Four estimates tested against bounds for hard-core bosons on a sawtooth ring of three triangles

The bonds ⟨ij⟩ are 1–2, 1–3, 1–5, 1–6, 2–3, 3–4, 3–5, 4–5, 5–6. N bosons, at most one to a site, have H = Σ [V nᵢnⱼ − t(bᵢ†bⱼ + bⱼ†bᵢ)]. On which side of the lowest eigenvalue E₀ do the usual estimates from three moments of a state φ fall?
  (a) N = 3; t = 1 on 1–3, 1–5, 3–5 and 2 elsewhere; V = −1 on 1–3, 1–5, 3–5 and 4 elsewhere; φ is built from a configuration of lowest energy
  (b) N = 3; t = 3; V = −2; φ is built from a configuration of lowest energy
  (c) N = 3; t = 3; V = 1; φ is built from a configuration of lowest energy

Bounds are rounded outwards (lower ones down, upper ones up), while estimates and Ritz values are rounded to the nearest. Percentages come from the rounded numbers as printed.

(a) No off-diagonal element is positive, so by Perron–Frobenius some ground state is nonnegative and has every symmetry. Up to the site permutations (1 3 5)(2 4 6) and (1 3)(4 6), the amplitudes (with their weights) are ψ₁ on 111000 (3), ψ₂ on 110100 (6), ψ₃ on 110010 (6), ψ₄ on 110001 (3), ψ₅ on 101010 (1), ψ₆ on 010101 (1). The weight w counts the configurations that share an amplitude. H is symmetric for the squared norm Σ wψ², and ⟨H⟩ = Σ wψ(Hψ)/Σ wψ². On the amplitudes, H acts as
  (Hψ)₁ = 7ψ₁ − 4ψ₂ − 2ψ₃
  (Hψ)₂ = −2ψ₁ + 3ψ₂ − 4ψ₃ − ψ₄ − 2ψ₆
  (Hψ)₃ = −ψ₁ − 4ψ₂ + 2ψ₃ − 2ψ₄ − 2ψ₅
  (Hψ)₄ = −2ψ₂ − 4ψ₃ + 8ψ₄
  (Hψ)₅ = −12ψ₃ − 3ψ₅
  (Hψ)₆ = −12ψ₂

φ = (0, 0, 0, 0, 1, 0) has Hφ = (0, 0, −2, 0, −3, 0) and H²φ = (4, 8, 2, 8, 33, 0). Its means of H, H² and H³ are −3, 33, −123, so its energy is η = −3, with variance σ² = 24 and third central moment κ = 120. In the span of φ and Hφ, the Ritz values are η + y ± √(y² + σ²) with y = κ/(2σ²), here −1/2 ± √(25/4 + 24) ≈ −6.000, 5.000, and φ's squared overlap with the lower state is p = [1 + y/√(y² + σ²)]/2 ≈ 0.727.

For any positive ψ, the lowest level is a weighted average of the entry-by-entry ratios Hψ/ψ, as the overlap of ψ with that nonnegative ground state shows. So the least ratio is a lower bound (Barta), while ⟨H⟩ is an upper bound. ψ = (4, 8, 11, 4, 30, 13) gives Hψ = (−26, −58, −82, −28, −222, −96), with ratios of about −6.5, −7.25, −7.45, −7, −7.4, −7.38. The least gives E₀ ≥ −82/11 ≥ −7.4546, and ⟨H⟩ = (−312 − 2784 − 5412 − 336 − 6660 − 1248)/(48 + 384 + 726 + 48 + 900 + 169) ≤ −7.3635.

Hence −7.4546 ≤ E₀ ≤ −7.3635, a gap of 2.1% of the trial energy's depth below the best unsymmetrized configuration (at −3). Numerically (uncertified) E₀ ≈ −7.3658, so the lower bound has 97% of the slack.

Set against that enclosure, the estimates from φ (with the Ritz values and p unrounded) are
  Weinstein, η − σ: −7.899, below E₀
  Temple, η − σ²/(β − η) with the upper Ritz value for β: −6.000, above E₀
  Davidson, which multiplies the lower Ritz value's gain on η by 2 − p: −6.818, above E₀
  connected moments, η − σ⁴/κ: −7.800, below E₀
Temple's formula has returned the lower Ritz value, an upper bound: it needs a β that is at most the second level.

(b) Now
  (Hψ)₁ = −6ψ₁ − 6ψ₂ − 6ψ₃
  (Hψ)₂ = −3ψ₁ − 5ψ₂ − 6ψ₃ − 3ψ₄ − 3ψ₆
  (Hψ)₃ = −3ψ₁ − 6ψ₂ − 7ψ₃ − 3ψ₄ − 3ψ₅
  (Hψ)₄ = −6ψ₂ − 6ψ₃ − 4ψ₄
  (Hψ)₅ = −18ψ₃ − 6ψ₅
  (Hψ)₆ = −18ψ₂

φ = (1, 0, 0, 0, 0, 0) has Hφ = (−6, −3, −3, 0, 0, 0) and H²φ = (72, 51, 57, 36, 54, 54). Its means of H, H² and H³ are −18/3, 216/3, −3240/3, so η = −6, with σ² = 36 and κ = −216. The Ritz values are −9 ± √(9 + 36) ≈ −15.708, −2.292, and p ≈ 0.276.

ψ = (27, 29, 35, 24, 45, 26) gives Hψ = (−546, −586, −707, −480, −900, −522), with ratios of about −20.22, −20.21, −20.2, −20, −20, −20.08. The least gives E₀ ≥ −182/9 ≥ −20.2223, and ⟨H⟩ = (−44226 − 101964 − 148470 − 34560 − 40500 − 13572)/(2187 + 5046 + 7350 + 1728 + 2025 + 676) ≤ −20.1605.

Hence −20.2223 ≤ E₀ ≤ −20.1605, a gap of 0.44% of the trial energy's depth below the best unsymmetrized configuration (at −6). Numerically E₀ ≈ −20.1609, so the lower bound has over 99% of the slack.

Set against that enclosure, the estimates from φ (with the Ritz values and p unrounded) are
  Weinstein: −12.000, above E₀
  Temple: −15.708, above E₀
  Davidson: −22.733, below E₀
  connected moments: 0.000, above E₀
Weinstein's interval η ± σ always holds some level, but here not the lowest.

(c) Now
  (Hψ)₁ = 3ψ₁ − 6ψ₂ − 6ψ₃
  (Hψ)₂ = −3ψ₁ − 2ψ₂ − 6ψ₃ − 3ψ₄ − 3ψ₆
  (Hψ)₃ = −3ψ₁ − 6ψ₂ − ψ₃ − 3ψ₄ − 3ψ₅
  (Hψ)₄ = −6ψ₂ − 6ψ₃ + 2ψ₄
  (Hψ)₅ = −18ψ₃ + 3ψ₅
  (Hψ)₆ = −18ψ₂

φ = (0, 0, 0, 0, 0, 1) has Hφ = (0, −3, 0, 0, 0, 0) and H²φ = (18, 6, 18, 18, 0, 54). Its means of H, H² and H³ are 0, 54, −108, so η = 0, with σ² = 54 and κ = −108. The Ritz values are −1 ± √(1 + 54) ≈ −8.416, 6.416, and p ≈ 0.433.

ψ = (28, 44, 40, 30, 40, 53) gives Hψ = (−420, −661, −598, −444, −600, −792), with ratios of about −15, −15.02, −14.95, −14.8, −15, −14.94. The least gives E₀ ≥ −661/44 ≥ −15.0228, and ⟨H⟩ = (−35280 − 174504 − 143520 − 39960 − 24000 − 41976)/(2352 + 11616 + 9600 + 2700 + 1600 + 2809) ≤ −14.9701.

Hence −15.0228 ≤ E₀ ≤ −14.9701, a gap of 0.35% of the trial energy's depth below the best unsymmetrized configuration (at 0). Numerically E₀ ≈ −14.9704, so the lower bound has over 99% of the slack.

Set against that enclosure, the estimates from φ (with the Ritz values and p unrounded) are
  Weinstein: −7.348, above E₀
  Temple: −8.416, above E₀
  Davidson: −13.192, above E₀
  connected moments: 27.000, above E₀